Three quarks of masses 2, 8 and 8 with a Coulomb strength of 1/4

In the 3D continuum (ħ = 1), with no exchange symmetry imposed, H = p₁²/4 + p₂²/16 + p₃²/16 + Σ (rᵢⱼ − 1/(4rᵢⱼ)). Bound the lowest energy E at zero total momentum.

Final and intermediate bounds are rounded outwards (lower ones down, upper ones up), with their coefficients rounded in the safe direction. Gaps come from the printed numbers.

1. Sharing the kinetic energy. Each of these momenta is conjugate to its pair's separation, and is squared using p₁ + p₂ + p₃ = 0:
k₁₂ = 3p₁/4 − p₂/4, k₁₂² = 3p₁²/4 + p₂²/4 − 3p₃²/16
k₁₃ = 3p₁/4 − p₃/4, k₁₃² = 3p₁²/4 − 3p₂²/16 + p₃²/4
k₂₃ = p₂/2 − p₃/2, k₂₃² = −p₁²/4 + p₂²/2 + p₃²/2
The kinetic energy is at least 9k₁₂²/49 + 9k₁₃²/49 + 5k₂₃²/49, term by term:
p₁²: (3/4)(9/49) + (3/4)(9/49) − (1/4)(5/49) = 1/4
p₂²: (1/4)(9/49) − (3/16)(9/49) + (1/2)(5/49) = 1/16
p₃²: −(3/16)(9/49) + (1/4)(9/49) + (1/2)(5/49) = 1/16

2. The pairs. H is at least the sum of three pair Hamiltonians, each its ak² plus its potential. If φu > 0 and Q = r(h − ε)(φu)/φ ≥ 0, then h ≥ ε, by Barta's inequality. The polynomial u is the series solution of Q = 0, cut off and rounded down.
As 9/49 ≥ 1/5.45, pairs 12 and 13 are each at least h/5.45, with h = −∇² − 1.3625/r + 5.45r.
ε = 4.90, φ = exp(−3.7r): Q = −ru″ − (2 − 7.4r)u′ + (6.0375 − 18.59r + 5.45r²)u.
Then u = 1 + 3.01r + 3.64r² + 2.11r³ gives Q ≥ 0.0175 + 0.01687r + 0.0226r² + 8.318r³ − 19.39r⁴ + 11.49r⁵ ≥ 0, as 19.39² ≤ 4·8.318·11.49.
As 5/49 ≥ 1/9.8, pair 23 is at least h/9.8, with h = −∇² − 2.45/r + 9.8r.
ε = 5.52, φ = exp(−4.7r): Q = −ru″ − (2 − 9.4r)u′ + (6.95 − 27.61r + 9.8r²)u.
Then u = 1 + 3.47r + 4.85r² + 3.24r³ gives Q ≥ 0.01 + 0.0245r + 0.0008r² + 13.98r³ − 41.93r⁴ + 31.75r⁵ ≥ 0, as 41.93² ≤ 4·13.98·31.75.
So E ≥ 4.90/5.45 + 4.90/5.45 + 5.52/9.8 ≥ 2.361.

3. A Gaussian. Take ψ = exp(−(r₁₂² + r₁₃² + 3r₂₃²)/2), and read its coefficients as conductances, with Laplacian
L = [2, −1, −1; −1, 4, −3; −1, −3, 4].
With node 3 grounded, its inverse is [4, 1; 1, 2]/7.
The resistances Rᵢⱼ are 4 (12), 4 (13) and 2 (23), over 7. Each component of rᵢⱼ has the variance Rᵢⱼ/2, so ⟨r⟩ = 2√(R/π) and ⟨1/r⟩ = 2/√(πR), while ⟨pᵢ²⟩ = 3Lᵢᵢ/2. The kinetic energy is (3/4)(2/2 + 4/8 + 4/8) = 3/2, Σ⟨1/r⟩ = 2√(7/π)·(1/√4 + 1/√4 + 1/√2) ≥ 5.0964, and Σ⟨r⟩ = 2(√4 + √4 + √2)/√(7π) ≤ 2.3091.

4. The upper bound. Stretching that state by t gives ⟨H⟩ ≤ 3/(2t²) + 2.3091t − 1.2741/t. At t = 0.92, E ≤ 2.512.

Result: 2.361 ≤ E ≤ 2.512. The gap is 8.5% of the trial state's kinetic energy, (3/2)/0.92² ≈ 1.77. Exact pair levels, which guided each ε, would give 2.433, and a basis of Gaussians gives 2.455 (both uncertified).

Second case. With no exchange symmetry imposed, H = p₁²/4 + p₂²/16 + p₃²/16 + Σ (rᵢⱼ − 0.6/rᵢⱼ).

1. Sharing the kinetic energy. As in the last case.

2. The pairs.
As 9/49 ≥ 1/5.45, pairs 12 and 13 are each at least h/5.45, with h = −∇² − 3.27/r + 5.45r.
ε = 0.99, φ = exp(−3.6r): Q = −ru″ − (2 − 7.2r)u′ + (3.93 − 13.95r + 5.45r²)u.
Then u = 1 + 1.96r + 1.31r² gives Q ≥ 0.01 + 0.0048r + 2.120r² − 7.593r³ + 7.139r⁴ ≥ 0, as 7.593² ≤ 4·2.120·7.139.
As 5/49 ≥ 1/9.8, pair 23 is at least h/9.8, with h = −∇² − 5.88/r + 9.8r.
ε = −4.39, φ = exp(−5.1r): Q = −ru″ − (2 − 10.2r)u′ + (4.32 − 21.62r + 9.8r²)u.
Then u = 1 + 2.16r + 1.62r² gives Q ≥ 0.0232r + 3.147r² − 13.86r³ + 15.87r⁴ ≥ 0, as 13.86² ≤ 4·3.147·15.87.
So E ≥ 0.99/5.45 + 0.99/5.45 − 4.39/9.8 ≥ −0.085.

3. A Gaussian. As in the last case.

4. The upper bound. Stretching that state by t gives ⟨H⟩ ≤ 3/(2t²) + 2.3091t − 3.0578/t. At t = 0.71, E ≤ 0.309.

Result: −0.085 ≤ E ≤ 0.309. The gap is 13.2% of the trial state's kinetic energy, (3/2)/0.71² ≈ 2.98. Exact pair levels would give 0.006, and a basis of Gaussians gives 0.087 (both uncertified).